Matching powers in a factorization for a quartic-plus-sextic potential in two dimensions

A particle in two dimensions has H = −∇² + V with V = r⁶/4 − 2r⁴ (ħ²/2m = 1). E₀ is its lowest energy with angular momentum ℓ = 2. Choose the factorization so as to cancel as much of V as possible. Does it give E₀ exactly?

Bounds are rounded outwards (lower ones down, upper ones up). Percentages come from the rounded numbers as printed.

Writing ψ = r²e^(2iθ)f(r) makes f a radial function in 6 dimensions, with ∇²f = f″ + 5f′/r and weight r⁵.

For real W(r), integrating ‖f′ + Wf‖² by parts gives H = A†A + U, with A = d/dr + W and U = V + div W − W², where div W = W′ + 5W/r (it is enough to treat f that vanish near r = 0). As A†A ≥ 0, E₀ ≥ inf U, and a number lies under U if the difference can be written with no negative term. Take W = ar³ + br, and cancel the coefficients in U of
  r⁶: 1/4 − a² = 0, take a = 1/2
  r⁴: −2ab − 2 = −b − 2 = 0, so b = −2

With W = r³/2 − 2r,
  div W = 4r² − 12 and W² = r⁶/4 − 2r⁴ + 4r²
  U = −12
is constant. A annihilates χ = exp(−∫W), and χ = e^(r² − r⁴/8) has finite energy. So E₀ = −12 exactly.

For comparison: take f = φ = r¹² e^(−3r²/2), so that f′/φ = 12/r − 3r. Averaging over the normalized φ², ⟨rⁿ⁺²⟩/⟨rⁿ⟩ = (n + 30)/6, so ⟨1/r²⟩ = 3/14, ⟨r²⟩ = 5, ⟨r⁴⟩ = 80/3 and ⟨r⁶⟩ = 1360/9. Then
  kinetic = ⟨9r² − 72 + 144/r²⟩ = 45 − 72 + 216/7 = 27/7
  potential = ⟨r⁶/4 − 2r⁴⟩ = 340/9 − 160/3 = −140/9
and E₀ ≤ 27/7 − 140/9 = −737/63 < −11.698. That is too high by 4.3% of the height above the bottom of the well (6.96).